# Aronszajn's intermediate Hamiltonians, which keep a few squares of a positive perturbation: one C–C σ bond and one C–N π bond of the molecule CN=C(C)NC

The molecule C₄H₁₀N₂ (SMILES CN=C(C)NC, with its heavy atoms numbered from the left). Bond lengths in Å: N2–C3 1.27; C3–C4 1.51. We keep 4 electrons in 4 localized RHF/6-31G orbitals, and freeze the other 44. Filled in the mean field: 1 = σ(C3–C4), 2 = π(N2–C3). Empty: 3 = π*(N2–C3), 4 = σ*(C3–C4). The exchange integrals (pq|pq) listed below are rounded up, to keep the repulsion positive.

H = Σ h_pq E_pq + ½ Σ (pq|rs) (E_pq E_rs − δ_qr E_ps), where E_pq = a†_p↑ a_q↑ + a†_p↓ a_q↓. It is defined by these rounded integrals, in units of 10 millihartree, with h_pq = h_qp and (pq|rs) = (qp|rs) = (rs|pq). Any others are zero.
h11 = −214, h22 = −161, h33 = −132, h44 = −117, h14 = −15, h23 = 12
(11|11) = 70, (11|22) = 34, (11|33) = 42, (11|44) = 64, (22|22) = 52, (22|33) = 48, (22|44) = 35, (33|33) = 51, (33|44) = 43, (44|44) = 63
(12|12) = 2, (13|13) = 3, (14|14) = 16, (23|23) = 14, (24|24) = 1, (34|34) = 3
(11|14) = 2, (11|23) = −10, (22|14) = 7, (22|23) = 6, (33|14) = 10, (33|23) = −2, (44|14) = 1, (44|23) = −9
(12|13) = −2, (12|24) = 1, (12|34) = −2, (13|24) = −1, (13|34) = 2, (14|23) = −4, (24|34) = −1

Proved bounds are rounded outwards, and the gaps between them come from the printed numbers. Means, estimates and other approximate numbers below are rounded one at a time, so a list of them can miss its exact total in the last digit, and one that shows as zero may just be small.

Let E be the lowest energy of 4 electrons in a singlet. The plan is to write H = B + V, where B's spectrum is known and V is positive, and then to keep just enough of V. We use the whole space to decide what to keep. But the proof needs V's action on only a few states, so it also works when there are infinitely many, provided that B has only finitely many levels, and no continuum, below E. Write n1 = E_11, T12 = E_12 + E_21 and so on.

## A trial state

H is small enough to diagonalize numerically, so we use the ground state and its energy to choose a short trial state, allowing up to nine configurations and 30 determinants in all. For an upper bound, mix these configurations, where |2↑↓0⟩ means a†_1↑ a†_1↓ a†_2↑ a†_3↓ acting on the vacuum, and so on:
φ1 = |2200⟩
φ2 = |2020⟩
φ3 = |0202⟩
φ4 = |↑↑↓↓⟩ − 2|↑↓↑↓⟩ + |↑↓↓↑⟩ + |↓↑↑↓⟩ − 2|↓↑↓↑⟩ + |↓↓↑↑⟩
φ5 = |2↑↓0⟩ − |2↓↑0⟩
φ6 = |0022⟩
φ7 = |0220⟩
The determinant |2200⟩ has the energy −2·214 − 2·161 + 70 + 52 + 4·34 − 2·2 = −496. By the Slater–Condon rules, the lower triangle of ⟨φi|H + 496|φj⟩ is
φ1: 0
φ2: 14, 87
φ3: 16, 0, 193
φ4: −24, −12, −12, 1818
φ5: 0, −16, 0, 18, 108
φ6: 0, 16, 14, −24, 0, 278
φ7: 3, 2, 3, 12, 4, 1, 177
Take ψ = 200 φ1 − 32 φ2 − 16 φ3 + 2 φ4 − 5 φ5 + 3 φ6 − 3 φ7. Then ⟨ψ|H + 496|ψ⟩ = −159087 and ⟨ψ|ψ⟩ = 41396, so E ≤ −496 − 159087/41396 ≤ −499.84.

## Choosing the solvable part

Taking V to be the whole repulsion would leave a lowest energy of about −763, which is far too low. So put only the repulsion of the density's fluctuation into V. That is ½ Σ (pq|rs) δE_pq δE_rs, with each δE measured from its mean in φ1, and an exact Cholesky factorization shows that it is a sum of squares. What it leaves of H is
−380 − 51.5 n1 − 23.5 n2 + 12.5 n3 + 39.5 n4 + 3.5 T23
Squaring a_p ± a_q and its adjoint bounds each ±T_pq by n_p + n_q, by 4 − n_p − n_q, and so by 2. Use the first if φ1 has fewer than two electrons in p and q, the second if it has more, and otherwise 2. Putting those squares into V too leaves
B = −387 − 51.5 n1 − 23.5 n2 + 12.5 n3 + 39.5 n4

From here on, measure energies from −496, so that the upper bound from ψ is −3.84. With the occupations written in a row, the lowest of B's 20 singlet levels are
−41 for 2200, −5 for 2110, 22 for 2101, 23 for 1210, 31 for 2020
Each square that we keep will have rank one, so adding it to B can lift only one level past a given energy. So a tight bound needs a square for each level of B below E. If no level lies between E and the energy of ψ, that is two squares.

## Keeping one square

Since V = H − B is positive, the Cauchy–Schwarz inequality gives V ≥ V|ψ⟩⟨ψ|V/⟨ψ|V|ψ⟩. More generally, for several states u,
V ≥ Σ V|u_j⟩ (S⁻¹)_jk ⟨u_k|V, with S_jk = ⟨u_j|V|u_k⟩,
because the difference is (1 − R)† V (1 − R), for R = Σ |u_j⟩ (S⁻¹)_jk ⟨u_k|V. Call B plus the right-hand side H′. It acts on each u just as H does, so it is best to start with a good trial state.
For the normalized ψ, V has a mean of about 34.0, and Vψ has a length of about 39.1, with 87% of its weight on 2200, 8.9% on 0202 and 1.9% on 2020, leaving out any smaller parts.

The lowest levels of H′ are now about −5.03, −3.86 and 22.00. In its lowest state, the part of V that has been left out has a mean of about 58.10.

## The second square

Let w be the lowest state of H′, normalized, and V′ the part of V that is left out. Adding a state χ to the u raises the energy of w by ⟨χ|V′|w⟩²/⟨χ|V′|χ⟩, but the lowest level can't rise past the present second one. For each new square, we evaluate that formula for every configuration of up to six determinants that the u don't already span. The leading candidates are those in the top three, either by that formula or by their weight in w. Here are the leading candidates out of 20 configurations, with computed values.

|2200⟩: weight 0.025 in w, raises its energy by 0.03, new lowest level −5.02
|2↑↓0⟩ − |2↓↑0⟩: weight 0.974 in w, raises its energy by 58.10, new lowest level −3.87
|2020⟩: weight 0.001 in w, raises its energy by 2.23, new lowest level −4.20
|0↑↓2⟩ − |0↓↑2⟩: weight 0.000 in w, raises its energy by 3.68, new lowest level −3.88

Take χ1 = |2↑↓0⟩ − |2↓↑0⟩. For the normalized χ1, V has a mean of about 59.0, and Vχ1 has a length of about 63.0, with 88% of its weight on 2110, 6.4% on 0112 and 3.2% on 2020, leaving out any smaller parts.

The lowest levels of H′ are now about −3.87, 22.00 and 23.00. In its lowest state, the part of V that has been left out has a mean of about 0.02.
The lowest level is now within about 12% of the upper bound, which is our rule for stopping.

## Proving the bound

Completing squares in two different orders shows that the number of levels of H′ below L is the number of levels of B below L, less the number of negative eigenvalues of the Weinstein–Aronszajn matrix
W_jk = S_jk + ⟨u_j|V (B − L)⁻¹ V|u_k⟩.
Take L = −3.88, which has two levels of B below it. With the states as written, and not normalized, the lower triangle of W is about
ψ: −1034
χ1: 2231, −6085
Gaussian elimination in exact arithmetic, on the unrounded matrix, gives pivots of about −1034 and −1271, of which two are negative. So H′ has no level below L, and E ≥ −496 − 3.88 = −499.88.

## Result

So −499.88 ≤ E ≤ −499.84 is proved for this Hamiltonian. The window is 0.04 wide (about 0.40 millihartree), against the 3.84 by which the upper bound lies below the mean-field determinant. Diagonalizing in floating point gives E ≈ −499.86, which isn't part of the proof.

# The same method for one C–C σ bond and one C–N π bond of the molecule CN=C(C)NC with its C3–C4 bond stretched to 1.95 Å

The molecule C₄H₁₀N₂ (SMILES CN=C(C)NC, with its heavy atoms numbered from the left), with its C3–C4 bond stretched from 1.51 to 1.95 Å. Bond lengths in Å: N2–C3 1.27. We keep 4 electrons in 4 localized RHF/6-31G orbitals, and freeze the other 44. Filled in the mean field: 1 = σ(C3–C4), 2 = π(N2–C3). Empty: 3 = π*(N2–C3), 4 = σ*(C3–C4). The exchange integrals (pq|pq) listed below are rounded up, to keep the repulsion positive.

H = Σ h_pq E_pq + ½ Σ (pq|rs) (E_pq E_rs − δ_qr E_ps), where E_pq = a†_p↑ a_q↑ + a†_p↓ a_q↓. It is defined by these rounded integrals, in units of 10 millihartree, with h_pq = h_qp and (pq|rs) = (qp|rs) = (rs|pq). Any others are zero.
h11 = −174, h22 = −156, h33 = −125, h44 = −124, h14 = −18, h23 = 9
(11|11) = 56, (11|22) = 31, (11|33) = 38, (11|44) = 53, (22|22) = 52, (22|33) = 48, (22|44) = 32, (33|33) = 51, (33|44) = 39, (44|44) = 55
(12|12) = 2, (13|13) = 3, (14|14) = 16, (23|23) = 14, (24|24) = 1, (34|34) = 3
(11|14) = 3, (11|23) = −8, (22|14) = 8, (22|23) = 7, (33|14) = 11, (33|23) = −2, (44|14) = 1, (44|23) = −7
(12|13) = −2, (12|24) = 1, (12|34) = −1, (13|24) = −1, (13|34) = 2, (14|23) = −4, (24|34) = −1

Let E be the lowest energy of 4 electrons in a singlet.

## A trial state

H is small enough to diagonalize numerically, so we use the ground state and its energy to choose a short trial state, allowing up to nine configurations and 30 determinants in all. For an upper bound, mix these configurations, where |2↑↓0⟩ means a†_1↑ a†_1↓ a†_2↑ a†_3↓ acting on the vacuum, and so on:
φ1 = |2200⟩
φ2 = |0202⟩
φ3 = |2020⟩
φ4 = |2↑↓0⟩ − |2↓↑0⟩
φ5 = |↑↑↓↓⟩ − 2|↑↓↑↓⟩ + |↑↓↓↑⟩ + |↓↑↑↓⟩ − 2|↓↑↓↑⟩ + |↓↓↑↑⟩
φ6 = |0022⟩
φ7 = |0220⟩
φ8 = |0↑↓2⟩ − |0↓↑2⟩
The determinant |2200⟩ has the energy −2·174 − 2·156 + 56 + 52 + 4·31 − 2·2 = −432. By the Slater–Condon rules, the lower triangle of ⟨φi|H + 432|φj⟩ is
φ1: 0
φ2: 16, 105
φ3: 14, 0, 87
φ4: 4, 0, −14, 108
φ5: −24, −18, −18, 18, 1290
φ6: 0, 14, 16, 0, −24, 190
φ7: 3, 3, 2, 4, 6, 1, 137
φ8: 0, 6, 0, 32, 0, −12, 2, 316
Take ψ = 200 φ1 − 29 φ2 − 32 φ3 − 11 φ4 + 3 φ5 + 5 φ6 − 3 φ7 + 2 φ8. Then ⟨ψ|H + 432|ψ⟩ = −221174 and ⟨ψ|ψ⟩ = 42257, so E ≤ −432 − 221174/42257 ≤ −437.23.

## Choosing the solvable part

Taking V to be the whole repulsion would leave a lowest energy of about −676, which is far too low. So put only the repulsion of the density's fluctuation into V. That is ½ Σ (pq|rs) δE_pq δE_rs, with each δE measured from its mean in φ1, and an exact Cholesky factorization shows that it is a sum of squares. What it leaves of H is
−340 − 38.5 n1 − 24.5 n2 + 11.5 n3 + 8.5 n4 + 0.5 T14 + 6 T23
Squaring a_p ± a_q and its adjoint bounds each ±T_pq by n_p + n_q, by 4 − n_p − n_q, and so by 2. Use the first if φ1 has fewer than two electrons in p and q, the second if it has more, and otherwise 2. Putting those squares into V too leaves
B = −353 − 38.5 n1 − 24.5 n2 + 11.5 n3 + 8.5 n4

From here on, measure energies from −432, so that the upper bound from ψ is −5.23. With the occupations written in a row, the lowest of B's 20 singlet levels are
−47 for 2200, −14 for 2101, −11 for 2110, 0 for 1201, 3 for 1210, 19 for 2002
Each square that we keep will have rank one, so adding it to B can lift only one level past a given energy. So a tight bound needs a square for each level of B below E. If no level lies between E and the energy of ψ, that is three squares.

## Keeping one square

For the normalized ψ, V has a mean of about 37.6, and Vψ has a length of about 41.9, with 94% of its weight on 2200 and 3.2% on 0202, leaving out any smaller parts.

The lowest levels of H′ are now about −14.00, −11.01 and −5.43. In its lowest state, the part of V that has been left out has a mean of about 57.00.

## The second square

Here are the leading candidates out of 20 configurations, with computed values.

|2200⟩: weight 0.000 in w, raises its energy by 0.00, new lowest level −14.00
|2↑↓0⟩ − |2↓↑0⟩: weight 0.000 in w, raises its energy by 0.00, new lowest level −14.00
|2↑0↓⟩ − |2↓0↑⟩: weight 1.000 in w, raises its energy by 57.00, new lowest level −11.01
|20↑↓⟩ − |20↓↑⟩: weight 0.000 in w, raises its energy by 2.28, new lowest level −13.27
|↑↓02⟩ − |↓↑02⟩: weight 0.000 in w, raises its energy by 1.03, new lowest level −13.57

Take χ1 = |2↑0↓⟩ − |2↓0↑⟩. For the normalized χ1, V has a mean of about 57.0, and Vχ1 has a length of about 59.2, with 93% of its weight on 2101, 4.8% on 2011 and 1.8% on 1102, leaving out any smaller parts.

The lowest levels of H′ are now about −11.01, −5.43 and 0.19. In its lowest state, the part of V that has been left out has a mean of about 65.32.

## The third square

|2200⟩: weight 0.002 in w, raises its energy by 3.35, new lowest level −9.63
|2↑↓0⟩ − |2↓↑0⟩: weight 0.998 in w, raises its energy by 65.32, new lowest level −5.45
|2020⟩: weight 0.000 in w, raises its energy by 1.55, new lowest level −10.45
|0↑↓2⟩ − |0↓↑2⟩: weight 0.000 in w, raises its energy by 3.43, new lowest level −9.21

Take χ2 = |2↑↓0⟩ − |2↓↑0⟩. For the normalized χ2, V has a mean of about 65.0, and Vχ2 has a length of about 68.6, with 90% of its weight on 2110, 5.4% on 0112 and 2.1% on 2020, leaving out any smaller parts.

The lowest levels of H′ are now about −5.45, 0.07 and 2.99. In its lowest state, the part of V that has been left out has a mean of about 2.11.
The lowest level is now within about 12% of the upper bound, which is our rule for stopping.

## Proving the bound

Take L = −5.45, which has three levels of B below it. With the states as written, and not normalized, the lower triangle of W is about
ψ: −726
χ1: 0, −629
χ2: −883, 0, −1360
Gaussian elimination in exact arithmetic, on the unrounded matrix, gives pivots of about −726, −629 and −287, of which three are negative. So H′ has no level below L, and E ≥ −432 − 5.45 = −437.45.

## Result

So −437.45 ≤ E ≤ −437.23 is proved for this Hamiltonian. The window is 0.22 wide (about 2.2 millihartree), against the 5.23 by which the upper bound lies below the mean-field determinant. Diagonalizing in floating point gives E ≈ −437.26, which isn't part of the proof.

# The same method for one C–C σ bond and one C–N π bond of the molecule CN=C(C)NC with its C3–C4 bond stretched to 2.60 Å

The molecule C₄H₁₀N₂ (SMILES CN=C(C)NC, with its heavy atoms numbered from the left), with its C3–C4 bond stretched from 1.51 to 2.60 Å. Bond lengths in Å: N2–C3 1.27. We keep 4 electrons in 4 localized RHF/6-31G orbitals, and freeze the other 44. Filled in the mean field: 1 = σ(C3–C4), 2 = π(N2–C3). Empty: 3 = π*(N2–C3), 4 = σ*(C3–C4). The exchange integrals (pq|pq) listed below are rounded up, to keep the repulsion positive.

H = Σ h_pq E_pq + ½ Σ (pq|rs) (E_pq E_rs − δ_qr E_ps), where E_pq = a†_p↑ a_q↑ + a†_p↓ a_q↓. It is defined by these rounded integrals, in millihartree, with h_pq = h_qp and (pq|rs) = (qp|rs) = (rs|pq). Any others are zero.
h11 = −1432, h22 = −1520, h33 = −1193, h44 = −1194, h12 = 11, h13 = 2, h14 = −213, h23 = 54, h24 = −2
(11|11) = 463, (11|22) = 284, (11|33) = 344, (11|44) = 439, (22|22) = 526, (22|33) = 472, (22|44) = 301, (33|33) = 511, (33|44) = 350, (44|44) = 454
(12|12) = 10, (13|13) = 25, (14|14) = 154, (23|23) = 135, (24|24) = 9, (34|34) = 19
(11|13) = −1, (11|14) = 41, (11|23) = −70, (11|24) = −5, (11|34) = −3, (22|12) = −5, (22|14) = 89, (22|23) = 72, (22|24) = 8, (22|34) = 5, (33|12) = −4, (33|13) = −2, (33|14) = 125, (33|23) = −21, (33|24) = 4, (33|34) = 1, (44|13) = −1, (44|14) = 12, (44|23) = −50, (44|24) = −4, (44|34) = −3
(12|13) = −15, (12|14) = −5, (12|23) = 1, (12|24) = 7, (12|34) = −12, (13|14) = −1, (13|24) = −11, (13|34) = 19, (14|23) = −40, (14|24) = 2, (23|24) = 6, (23|34) = 4, (24|34) = −8

Let E be the lowest energy of 4 electrons in a singlet.

## A trial state

H is small enough to diagonalize numerically, so we use the ground state and its energy to choose a short trial state, allowing up to nine configurations and 30 determinants in all. For an upper bound, mix these configurations, where |2↑↓0⟩ means a†_1↑ a†_1↓ a†_2↑ a†_3↓ acting on the vacuum, and so on:
φ1 = |2200⟩
φ2 = |0202⟩
φ3 = |2020⟩
φ4 = |↑↓↑↓⟩ − |↑↓↓↑⟩ − |↓↑↑↓⟩ + |↓↑↓↑⟩
φ5 = |0022⟩
φ6 = |2↑↓0⟩ − |2↓↑0⟩
φ7 = |0↑↓2⟩ − |0↓↑2⟩
φ8 = |↑20↓⟩ − |↓20↑⟩
φ9 = |0220⟩
The determinant |2200⟩ has the energy −2·1432 − 2·1520 + 463 + 526 + 4·284 − 2·10 = −3799. By the Slater–Condon rules, the lower triangle of ⟨φi|H + 3799|φj⟩ is
φ1: 0
φ2: 154, 537
φ3: 135, 0, 849
φ4: 102, 32, 32, 2070
φ5: 0, 135, 154, 102, 1352
φ6: 2, 0, −184, −94, 0, 1026
φ7: 0, 68, 0, 36, −118, 308, 2066
φ8: −2, −60, 0, −56, 0, −136, −138, 806
φ9: 25, 19, 10, −26, 9, 30, 16, 38, 1028
Take ψ = 200 φ1 − 53 φ2 − 32 φ3 − 8 φ4 + 9 φ5 − 7 φ6 + 3 φ7 − 4 φ8 − 3 φ9. Then ⟨ψ|H + 3799|ψ⟩ = −2990281 and ⟨ψ|ψ⟩ = 44327, so E ≤ −3799 − 2990281/44327 ≤ −3866.4.

## Choosing the solvable part

Taking V to be the whole repulsion would leave a lowest energy of about −6172, which is far too low. So put only the repulsion of the density's fluctuation into V. That is ½ Σ (pq|rs) δE_pq δE_rs, with each δE measured from its mean in φ1, and an exact Cholesky factorization shows that it is a sum of squares. What it leaves of H is
−3114 − 264 n1 − 240 n2 + 94 n3 − 32 n4 + 2.5 T12 + T13 + 7.5 T14 + 44 T23 + 2.5 T24 + 2.5 T34
Squaring a_p ± a_q and its adjoint bounds each ±T_pq by n_p + n_q, by 4 − n_p − n_q, and so by 2. Use the first if φ1 has fewer than two electrons in p and q, the second if it has more, and otherwise 2. Putting those squares into V too leaves
B = −3234 − 261.5 n1 − 237.5 n2 + 91.5 n3 − 34.5 n4

From here on, measure energies from −3799, so that the upper bound from ψ is −67.4. With the occupations written in a row, the lowest of B's 20 singlet levels are
−433 for 2200, −230 for 2101, −206 for 1201, −104 for 2110, −80 for 1210, −27 for 2002, −3 for 1102, 21 for 0202
Each square that we keep will have rank one, so adding it to B can lift only one level past a given energy. So a tight bound needs a square for each level of B below E. If no level lies between E and the energy of ψ, that is five squares.

## Keeping one square

For the normalized ψ, V has a mean of about 315, and Vψ has a length of about 354, with 96% of its weight on 2200 and 1.6% on 2020, leaving out any smaller parts.

The lowest levels of H′ are now about −230.0, −206.1 and −104.0. In its lowest state, the part of V that has been left out has a mean of about 506.0.

## The second square

Here are the leading candidates out of 20 configurations, with computed values.

|2200⟩: weight 0.000 in w, raises its energy by 0.3, new lowest level −229.9
|2↑0↓⟩ − |2↓0↑⟩: weight 1.000 in w, raises its energy by 506.0, new lowest level −206.1
|20↑↓⟩ − |20↓↑⟩: weight 0.000 in w, raises its energy by 24.9, new lowest level −222.0
|↑20↓⟩ − |↓20↑⟩: weight 0.000 in w, raises its energy by 0.0, new lowest level −230.0
|↑↓02⟩ − |↓↑02⟩: weight 0.000 in w, raises its energy by 13.7, new lowest level −226.0

Take χ1 = |2↑0↓⟩ − |2↓0↑⟩. For the normalized χ1, V has a mean of about 506, and Vχ1 has a length of about 531, with 91% of its weight on 2101, 5.9% on 2011 and 2.6% on 1102, leaving out any smaller parts.

The lowest levels of H′ are now about −206.1, −104.0 and −80.3. In its lowest state, the part of V that has been left out has a mean of about 608.9.

## The third square

|2200⟩: weight 0.001 in w, raises its energy by 0.4, new lowest level −206.0
|2↑↓0⟩ − |2↓↑0⟩: weight 0.000 in w, raises its energy by 7.4, new lowest level −205.1
|2020⟩: weight 0.000 in w, raises its energy by 0.0, new lowest level −206.1
|↑20↓⟩ − |↓20↑⟩: weight 0.999 in w, raises its energy by 608.8, new lowest level −105.6
|↑02↓⟩ − |↓02↑⟩: weight 0.000 in w, raises its energy by 23.5, new lowest level −196.2

Take χ2 = |↑20↓⟩ − |↓20↑⟩. For the normalized χ2, V has a mean of about 609, and Vχ2 has a length of about 634, with 92% of its weight on 1201 and 4.5% on 1021, leaving out any smaller parts.

The lowest levels of H′ are now about −105.6, −80.3 and −69.5. In its lowest state, the part of V that has been left out has a mean of about 600.1.

## The fourth square

|2200⟩: weight 0.001 in w, raises its energy by 0.3, new lowest level −105.5
|2↑↓0⟩ − |2↓↑0⟩: weight 0.981 in w, raises its energy by 600.0, new lowest level −80.3
|2020⟩: weight 0.000 in w, raises its energy by 26.8, new lowest level −96.7
|↑↓02⟩ − |↓↑02⟩: weight 0.000 in w, raises its energy by 0.0, new lowest level −105.6
|0↑↓2⟩ − |0↓↑2⟩: weight 0.000 in w, raises its energy by 32.4, new lowest level −93.0

Take χ3 = |2↑↓0⟩ − |2↓↑0⟩. For the normalized χ3, V has a mean of about 617, and Vχ3 has a length of about 658, with 88% of its weight on 2110, 5.5% on 0112 and 3.9% on 2020, leaving out any smaller parts.

The lowest levels of H′ are now about −80.3, −69.6 and −26.9. In its lowest state, the part of V that has been left out has a mean of about 466.7.

## The fifth square

|2200⟩: weight 0.014 in w, raises its energy by 0.1, new lowest level −80.3
|↑2↓0⟩ − |↓2↑0⟩: weight 0.982 in w, raises its energy by 466.2, new lowest level −69.8
|↑↓20⟩ − |↓↑20⟩: weight 0.000 in w, raises its energy by 8.7, new lowest level −76.9
|02↑↓⟩ − |02↓↑⟩: weight 0.000 in w, raises its energy by 19.5, new lowest level −74.7
|0202⟩: weight 0.001 in w, raises its energy by 0.0, new lowest level −80.3

Take χ4 = |↑2↓0⟩ − |↓2↑0⟩. For the normalized χ4, V has a mean of about 476, and Vχ4 has a length of about 492, with 94% of its weight on 1210, 4.3% on 0211 and 1.7% on 1120, leaving out any smaller parts.

The lowest levels of H′ are now about −69.8, −26.9 and −16.0. In its lowest state, the part of V that has been left out has a mean of about 21.0.
The lowest level is now within about 12% of the upper bound, which is our rule for stopping.

## Proving the bound

Take L = −69.8, which has five levels of B below it. With the states as written, and not normalized, the lower triangle of W is about
ψ: −14343
χ1: −2029, −1772
χ2: −727, 34.0, −4349
χ3: −4766, −246, 2860, −20823
χ4: −18713, 1032, −8.57, 264, −43348
Gaussian elimination in exact arithmetic, on the unrounded matrix, gives pivots of about −14343, −1485, −4299, −16821 and −5163, of which five are negative. So H′ has no level below L, and E ≥ −3799 − 69.8 = −3868.8.

## Result

So −3868.8 ≤ E ≤ −3866.4 is proved for this Hamiltonian. The window is 2.4 millihartree wide, against the 67.4 by which the upper bound lies below the mean-field determinant. Diagonalizing in floating point gives E ≈ −3867.0, which isn't part of the proof.